Blume–Emery–Griffiths model on the square-octagon lattice, with J₁, J₂, J₃, K₁, h and D

The infinite square-octagon lattice consists of the integer points (x, y) with exactly one coordinate divisible by 3, with metric R² = x² + y². Each site has a spin S = 0 or ±1, and H = Σ J SᵢSⱼ + Σ K Sᵢ²Sⱼ² + Σ D Sᵢ² − Σ h Sᵢ, counting each pair once, with couplings labelled by symmetry class.

class | R² | example | pairs per site
1 | 1 | (1,0) to (2,0) | 1/2
2 | 2 | (1,0) to (0,1) | 1
3 | 4 | (−1,0) to (1,0) | 1/2

Bound the ground-state energy per site, E₀, for (J₁, J₂, J₃, K₁, h, D) = (4, 1, 1, 3, 2, 2), (−8, 7, −6, 9, 2, 9), (12, 6, 2, 1, 21, 1) and (6, 1, 6, 5, 4, 3).

With spatial averages M = ⟨S⟩, Q = ⟨S²⟩, C = ⟨SᵢSⱼ⟩ and X = ⟨Sᵢ²Sⱼ²⟩, the energy per site is E = (1/2)J₁C₁ + J₂C₂ + (1/2)J₃C₃ + (1/2)K₁X₁ − hM + DQ. An inequality that holds in every state of a small cluster can be averaged over all the cluster's symmetry images. That makes it a linear constraint on these moments in any configuration, periodic or not. Below, a, b, c, … are the values on a cluster's sites, in order, and brackets give the classes of their pairs. Each step adds a constraint that the last optimum violates, and minimizes E again. The steps were picked from a wider search, with the final certificate known.

For (4, 1, 1, 3, 2, 2), E = −2M + 2Q + 2C₁ + C₂ + (1/2)C₃ + (3/2)X₁. Term by term, E ≥ −11/2 at the moments (M, Q, C₁, C₂, C₃, X₁) = (1, 0, −1, −1, −1, 0).
On the site a (1,0), the integer N = a has ⟨N⟩ = M and ⟨N²⟩ = Q, so N(N−1) ≥ 0 gives L₁ = −M + Q ≥ 0. It was −1 at the last optimum; now linear programming gives E ≥ −7/2 at (1, 1, −1, −1, −1, 0).
On (1,0), (2,0) [in class 1], (a+b)(a+b−1) ≥ 0 gives L₂ = −M + Q + C₁ ≥ 0. It was −1; now E ≥ −3/2 at (1, 1, 0, −1, −1, 0).
On (−1,0), (1,0) [in class 3], (a+b)(a+b−1) ≥ 0 gives L₃ = −M + Q + C₃ ≥ 0. It was −1, but (0, 1, −1, −1, −1, 0) still reaches −3/2.
On the sites of L₂, ab + a²b² ≥ 0 in all 3² states, so L₄ = C₁ + X₁ ≥ 0. It was −1; now E ≥ −1 at (1, 1, 0, −1, 0, 0).
On (1,0), (0,1) [in class 2], (a+b)(a+b−1) ≥ 0 gives L₅ = −M + Q + C₂ ≥ 0. It was −1; now E ≥ 0 at (1, 1, 0, 0, 0, 0).
The certificate is E = (1/2)L₂ + (1/2)L₃ + (3/2)L₄ + L₅, in which no term is negative. From above, a search of periodic cells suggests S = 0 everywhere. Per cell SᵢSⱼ sums to 0 over 2, 0 over 4 and 0 over 2 pairs, and the moments are (0, 0, 0, 0, 0, 0), so E₀ = 0.
Relative to the ordering energy (a uniformly random configuration’s energy minus this one’s), 2, the gap went 275%, 175%, 75%, 75%, 50%, 0, and dropping one constraint reopens it to 25% (L₂), 25% (L₃), 75% (L₄) or 50% (L₅). In this structure (0,1) and its periodic copies can each change at no cost, and no two share a term, so the residual entropy is at least (1/4) ln 2 per site.

For (−8, 7, −6, 9, 2, 9), E = −2M + 9Q − 4C₁ + 7C₂ − 3C₃ + (9/2)X₁. With L₁ to L₅, E ≥ −12 at (−1, 0, 1, −1, 1, 0).
On the sites of L₂, (a−b)(a−b−1) ≥ 0 gives L₆ = Q − C₁ ≥ 0. It was −1; now E ≥ −8 at (−1, 0, 0, −1, 1, 0).
On the sites of L₃, (b−a)(b−a−1) ≥ 0 gives L₇ = Q − C₃ ≥ 0. It was −1; now E ≥ −5 at (0, 1, 1, −1, 1, 0).
On the sites of L₂, −ab + a²b² ≥ 0 in all 3² states, so L₈ = −C₁ + X₁ ≥ 0. It was −1, but (−1, 0, 0, −1, 0, 0) still reaches −5.
On the sites of L₅, (a+b)(a+b+1) ≥ 0 gives L₉ = M + Q + C₂ ≥ 0. It was −2; now E ≥ −1 at (0, 1, 0, −1, 1, 0).
On the sites of L₂, −a² − b² + a²b² ≥ −1 in all 3² states, so L₁₀ = 1 − 2Q + X₁ ≥ 0. It was −1; now E ≥ −1/2 at (0, 1/2, 0, −1/2, 1/2, 0).
The certificate is E + 1/2 = (9/2)L₅ + 3L₇ + 4L₈ + (5/2)L₉ + (1/2)L₁₀. Take S = −1 where x ≡ 1, 2 mod 3; otherwise S = +1 (4-site cell). Per cell SᵢSⱼ sums to 2 over 2, −4 over 4 and 2 over 2 pairs, and the moments are (0, 1, 1, −1, 1, 1), so E₀ = −1/2.
Relative to the ordering energy, 8 + 1/2 = 17/2, the gap went 135%, 88%, 53%, 53%, 5.9%, 0, and dropping one constraint reopens it to 53% (L₅), 29% (L₇), 24% (L₈), 53% (L₉) or 5.9% (L₁₀).

For (12, 6, 2, 1, 21, 1), E = −21M + Q + 6C₁ + 6C₂ + C₃ + (1/2)X₁. With L₁ to L₁₀, E ≥ −39/2 at (1, 1, 0, 0, 0, 1).
On the sites of L₂, −a − b + a² + b² + ab − a²b² ≥ 0 in all 3² states, so L₁₁ = −2M + 2Q + C₁ − X₁ ≥ 0. It was −1; now E ≥ −27/2 at (1, 1, 1, 0, 0, 1).
On the sites of L₅, −a − b + ab ≥ −1 in all 3² states, so L₁₂ = 1 − 2M + C₂ ≥ 0. It was −1; now E ≥ −23/2 at (0, 1, −1, −1, −1, 1).
On the right triangle a (−1,0), b (1,0), c (0,1) [ac, bc in class 2; ab in 3], −3a − 3b − 5c + a² + b² + 3c² + 2ab + 4ac + 4bc ≥ −2 in all 3³ states, so L₁₃ = 2 − 11M + 5Q + 8C₂ + 2C₃ ≥ 0. It was −3; now E ≥ −10 at (0, 1, −1, −1, 1/2, 1).
On the square a (0,−1), b (−1,0), c (1,0), d (0,1) [ab, ac, bd, cd in 2; ad, bc in 3], N = a+b+c+d has ⟨N⟩ = 4M and ⟨N²⟩ = 4Q + 8C₂ + 4C₃, so N(N−1) ≥ 0 gives L₁₄ = −M + Q + 2C₂ + C₃ ≥ 0. It was −1/2; now E ≥ −39/4 at (1/4, 3/4, −1/2, −1/2, 1/2, 1/2).
The certificate is E + 39/4 = (1/4)L₂ + (25/4)L₁₀ + (23/4)L₁₁ + 3L₁₂ + (1/4)L₁₃ + (1/2)L₁₄. Take S = −1 at (0,−1), (2,0); S = 0 at (0,1), (1,3); otherwise S = +1, with periods (3,3), (3,−3) (8-site cell). Per cell SᵢSⱼ sums to −2 over 4, −4 over 8 and 2 over 4 pairs, which matches the optimum, so E₀ = −39/4.
Relative to the ordering energy, 8/9 + 39/4 = 383/36, the gap went 92%, 35%, 16%, 2.3%, 0, and dropping one constraint reopens it to 40% (L₁₀), 35% (L₁₁), 12% (L₁₂), 2.3% (L₁₃) or 2.3% (L₁₄). Dropping just L₂ costs nothing. For general couplings the multipliers are (3J₁ + 6J₂ − 5J₃ + K₁ − 3h + D)/4 on L₂, (5J₃ + K₁ + 3h − J₁ − 6J₂ − D)/4 on L₁₀, (5J₃ + 3h − J₁ − 6J₂ − K₁ − D)/4 on L₁₁, J₁ + 3J₂ − 2J₃ − K₁ − h − D on L₁₂, (J₃ + K₁ + h + D − J₁ − 2J₂)/4 on L₁₃ and (J₁ + 2J₂ − K₁ − h − D)/2 on L₁₄. Varying h alone, the proof holds for 20 ≤ h ≤ 64/3. Below 20 the structure is beaten by S = −1 where 3x + y ≡ 0, 1, 5 mod 6; otherwise S = +1 (8-site cell), with moments (0, 1, −1, −1, 1, 1).

For (6, 1, 6, 5, 4, 3), E = −4M + 3Q + 3C₁ + C₂ + 3C₃ + (5/2)X₁. With L₁ to L₁₄, E ≥ −1/2 at (5/12, 7/12, −1/6, 0, −1/6, 1/6).
The certificate is E + 1/2 = L₂ + (5/2)L₃ + 2L₄ + (1/2)L₁₀ + (1/2)L₁₄. Take S = −1 where x + y ≡ 1 mod 3; otherwise S = +1 (4-site cell). Per cell SᵢSⱼ sums to −2 over 2, 0 over 4 and −2 over 2 pairs, and the moments are (0, 1, −1, 0, −1, 1), so E₀ = −1/2.
Relative to the ordering energy, 28/9 + 1/2 = 65/18, dropping one constraint reopens the gap to 69% (L₃), 55% (L₄), 6.9% (L₁₀) or 17% (L₁₄). Dropping just L₂ costs nothing. In this structure (0,1) and its periodic copies can each change at no cost, and no two share a term, so the residual entropy is at least (1/4) ln 2 per site.

The searches whose results were kept took 0.2 s.